Anisotropic chiral Rabi model with a Kerr term and a cross-Kerr term: bounds on ⟨a†a⟩

A doublet (σz = ±1, σ₊ = σ₋† = |↑⟩⟨↓|) couples to untruncated oscillators a and b. In units of a's quantum,
H = a†a + b†b + 0.25σz + 0.05a†²a² + 0.1a†a b†b + 0.2(aσ₊ + a†σ₋) + 0.8(b†σ₊ + bσ₋).
Enclose ⟨a†a⟩ in the lowest of the states that H connects to |0,0,↓⟩ (no quanta in a, none in b).

Bounds are rounded outwards (lower ones down, upper ones up), and pivots are rounded down. Widths come from the printed numbers.

aσ₊ annihilates |0,0,↓⟩, and b†σ₊ and a†σ₋ alternately generate |0,0,↓⟩, |0,1,↑⟩, |1,1,↓⟩, |1,2,↑⟩, |2,2,↓⟩, …. In this chain d(n) = ⟨n|H|n⟩ and β(n) = ⟨n−1|H|n⟩², counting sites from 0.
|j,j,↓⟩: d(2j) = j + j − 0.25 + 0.05j(j−1) + 0.1j² = 0.15j² + 1.95j − 0.25, β(2j) = 0.04j.
|j,j+1,↑⟩: d(2j+1) = j + (j+1) + 0.25 + 0.05j(j−1) + 0.1j(j+1) = 0.15j² + 2.05j + 1.25, β(2j+1) = 0.64(j+1).
Thus d = −0.25, 1.25, 1.85, 3.45, 4.25, 5.95, 6.95, 8.75, … and β = 0, 0.64, 0.04, 1.28, 0.08, 1.92, 0.12, 2.56, ….

The lowest state is a trial state for H + εa†a, whose lowest level therefore obeys E(ε) ≤ E(0) + ε⟨a†a⟩. So E(0) is needed from above, and E(±ε) from below. The state ψ = (100, −44, 4, −1) has Σψ² = 11953 and Σdψ² = −2500 + 2420 + 29.6 + 3.45 = −46.95, and the links subtract 2(4400√0.64 + 176√0.04 + 4√1.28) ≥ 7119.4, so ⟨H⟩ ≤ (−46.95 − 7119.4)/11953 ≤ −0.5995. Its own value of a†a, (16 + 1)/11953 ≈ 0.00142, is no bound.

For ε = 0.05, d(2j) = 0.15j² + 2j − 0.25 and d(2j+1) = 0.15j² + 2.1j + 1.25. For any weight q > 0, a link can lower the energy by at most qψ(n)² + (β/q)ψ(n−1)², by a completed square. So H ≥ diag R, with R(n) = d(n) − q(n) − β(n+1)/q(n+1) and q(0) = 0. The weights q(2j) = 2j and q(2j+1) = 2(j+1) give
R(2j) = 0.15j² + 2j − 0.25 − 2j − 0.32 = 0.15j² − 0.57,
R(2j+1) = 0.15j² + 2.1j + 1.25 − 2(j+1) − 0.02 = 0.15j² + 0.1j − 0.77.
Beyond site 3, R(n) ≥ R(4) = 0.03 ≥ x = −0.5996, so there the pivots of H − x, eliminated inwards by p(n) = d(n) − x − β(n+1)/p(n+1), are at least q(n). From q(4) = 4, rounding down:
p(3): 4.0996 − 0.08/4 → 4.0796
p(2): 2.4996 − 1.28/4.0796 → 2.1858
p(1): 1.8496 − 0.04/2.1858 → 1.8313
p(0): 0.3496 − 0.64/1.8313 → 0.0001
All are positive, so E(0.05) ≥ −0.5996.

For ε = −0.05, d(2j) = 0.15j² + 1.9j − 0.25 and d(2j+1) = 0.15j² + 2j + 1.25. The same q gives R(2j) = 0.15j² − 0.1j − 0.57 and R(2j+1) = 0.15j² − 0.77. Beyond site 3, R(n) ≥ R(4) = −0.17 ≥ x = −0.5998, and from q(4) = 4:
p(3): 3.9998 − 0.08/4 → 3.9798
p(2): 2.3998 − 1.28/3.9798 → 2.0781
p(1): 1.8498 − 0.04/2.0781 → 1.8305
p(0): 0.3498 − 0.64/1.8305 → 0.0001
So E(−0.05) ≥ −0.5998.

Hence ⟨a†a⟩ ≥ (−0.5996 + 0.5995)/0.05 = −0.002 (which is trivial) and ⟨a†a⟩ ≤ (−0.5995 + 0.5998)/0.05 = 0.006. With more digits in the energies, and ⟨a†a⟩ ≈ 0.00152 as the scale:
last site kept | ε | lower | upper | width/⟨a†a⟩
1 | ±0.1 | −0.04 | 0.74 | 513
1 | ±0.01 | −0.32 | 0.32 | 421
1 | ±0.001 | −3.19 | 3.19 | 4197
3 | ±0.1 | 0.00142 | 0.00163 | 0.14
3 | ±0.01 | 0.00129 | 0.00175 | 0.30
3 | ±0.001 | −0.0007 | 0.0038 | 3.0
5 | ±0.1 | 0.00144 | 0.00161 | 0.11
5 | ±0.01 | 0.001512 | 0.001529 | 0.011
5 | ±0.001 | 0.0015191 | 0.0015216 | 0.0016

The curvature −E″(0) ≈ 0.0016 adds about 0.0016|ε| to the width at small ε, while errors in the energies are divided by |ε|. From the row with last site 5 and ε = ±0.001, 0.0015191 ≤ ⟨a†a⟩ ≤ 0.0015216.